Barta's bound for the XXZ model on an 18-site fragment of the honeycomb lattice

For 18 spins 1/2, H = Σ (SᵢˣSⱼˣ + SᵢʸSⱼʸ + 0.5 SᵢᶻSⱼᶻ) over 19 bonds: 1–5, 2–3, 2–6, 3–7, 4–8, 5–6, 6–9, 7–8, 7–10, 9–10, 9–12, 10–13, 11–12, 11–15, 12–16, 13–14, 13–17, 14–18, 16–17. Bound the lowest energy E with total Sᶻ = 0, and the step from E to the lowest energy with Sᶻ = 1.

Bounds are rounded outwards (lower ones down, upper ones up) unless marked “about”, and the stars' minima are rounded down. Errors and the step's range come from the printed bounds.

Rotating the sublattice {1,3,6,8,10,12,14,15,17} by π about z (Marshall) makes every exchange element −1/2, so E ≥ min Hψ/ψ for any ψ > 0 on the 48,620 configurations with 9 spins down. If a counts antiparallel bonds, ψ = 1 has Hψ/ψ = 2.375 − 0.75a. As a is at most 19 and averages 19×2×9×9/(18×17) = 171/17, −11.875 ≤ E ≤ −5.169.

Take ψ = tᵃ with t = 1.29. Exchanging an antiparallel bond's spins adds −½t^(the change in a) to the diagonal energy. The worst configuration at each a:
a | configurations | down spins of the worst | Hψ/ψ
19 | 2 | {1,3,6,8,10,12,14,15,17} | −2.375 − ½(4t⁻¹ + 2t⁻² + 8t⁻³ + 5t⁻⁴) ≥ −7.293
18 | 8 | {2,4,5,7,9,11,13,14,16} | −2.125 − ½(t + 4t⁻¹ + 3t⁻² + 6t⁻³ + 4t⁻⁴) ≥ −7.342
17 | 36 | {2,4,5,7,9,12,14,15,17} | −1.875 − ½(1 + 8t⁻¹ + 4t⁻² + 4t⁻³) ≥ −7.610
16 | 184 | {1,3,6,8,9,11,13,14,16} | −1.625 − ½(t + 2 + 8t⁻¹ + 3t⁻² + 2t⁻³) ≥ −7.738
15 | 636 | {1,3,6,8,9,12,14,15,17} | −1.375 − ½(t⁴ + 12t⁻¹ + 2t⁻²) ≥ −8.012
14 | 1648 | {2,4,5,7,10,11,13,14,16} | −1.125 − ½(t⁴ + 2t + 9t⁻¹ + 2t⁻²) ≥ −7.889
13 | 3572 | {2,5,6,7,8,11,13,14,16} | −0.875 − ½(t⁴ + 3t + 3 + 5t⁻¹ + t⁻²) ≥ −7.934
12 | 6144 | {2,3,5,8,11,12,13,14,16} | −0.625 − ½(t⁴ + t² + 4t + 1 + 5t⁻¹) ≥ −7.860
11 | 8096 | {1,2,4,9,10,12,13,14,15} | −0.375 − ½(t⁴ + t³ + t² + 4t + 1 + 3t⁻¹) ≥ −7.908
10 | 8808 | {1,2,4,9…14} | −0.125 − ½(t⁴ + 2t³ + t² + 4t + 1 + t⁻¹) ≥ −7.956
9 | 8076 | {1,3,5,7,8,11,12,14,16} | 0.125 − ½(2t⁴ + t³ + 2t² + 3t + t⁻¹) ≥ −7.705
8 | 5768 | {2,4,5,6,9,10,13,15,17} | 0.375 − ½(2t⁴ + t³ + 2t² + 3t) ≥ −7.067
7 | 3460 | {1,3,5,7,10,11,13,15,17} | 0.625 − ½(t⁴ + 4t³ + 2t²) ≥ −6.718
6 | 1584 | {1,3,4,7,8,9,10,12,16} | 0.875 − ½(2t⁴ + t³ + 2t² + t) ≥ −5.277
5 | 484 | {1,4,5,6,8,9,12,16,17} | 1.125 − ½(t⁴ + 4t³) ≥ −4.553
4 | 96 | {3,4,7…12,15} | 1.375 − ½(2t⁴ + t³ + t²) ≥ −3.300
3 | 18 | {1,2,3,5,6,9,11,12,15} | 1.625 − ½(t⁴ + 2t³) ≥ −1.907
So E ≥ −8.012. Raising t worsens the row a = 10, and lowering it a = 15. Numerically, those values of a hold 2.1% and 18% of the true state's weight.

For comparison, a star of d bonds with Sᶻ = m has its lowest level at −Δ/4 − ½√((d+1)²/4 + (Δ² − 1)m²) if |m| ≤ (d − 1)/2, where Δ = 0.5 is the zz coupling. Its polarized states, at Δd/4, lie higher. H is the sum of the stars of 1, 2 and 3 bonds around {1,3,6,8,10,12,14,15,17}, with the minima −0.125 − 2/4, −0.125 − ½√(1.5² − 0.75×0.5²) and −0.125 − 4/4, so E ≥ −2×0.625 − 4×0.844 − 3×1.125 = −8.001.

The eigenvector certifies −6.98575 ≤ E ≤ −6.98574. Barta's and Rayleigh's bounds, each optimized, with parameters counted after symmetry and errors relative to that upper end:
  tᵃ (1 parameter): −8.011 (15%) and −6.485 (7.2%)
  a factor per bond (6 parameters, 0.1 s): −7.554 (8.1%) and −6.802 (2.6%)
  + pairs at distance 2 (13 parameters, 0.2 s): −7.419 (6.2%) and −6.912 (1.1%)
  + all pairs (40 parameters, 1 s): −7.163 (2.5%) and −6.9766 (0.13%)
Rayleigh's best t is about 1.449, and at its unrounded value Barta's bound is about −10.4.

With 8 spins down, such functions give [−7.017, −6.775]. So by them alone the step lies between −7.017 + 6.9766 = −0.0404 and −6.775 + 7.163 = 0.388, which doesn't even show its sign. That sector's eigenvector certifies [−6.78848, −6.78847], and the two eigenvectors narrow the difference to [0.19726, 0.19728].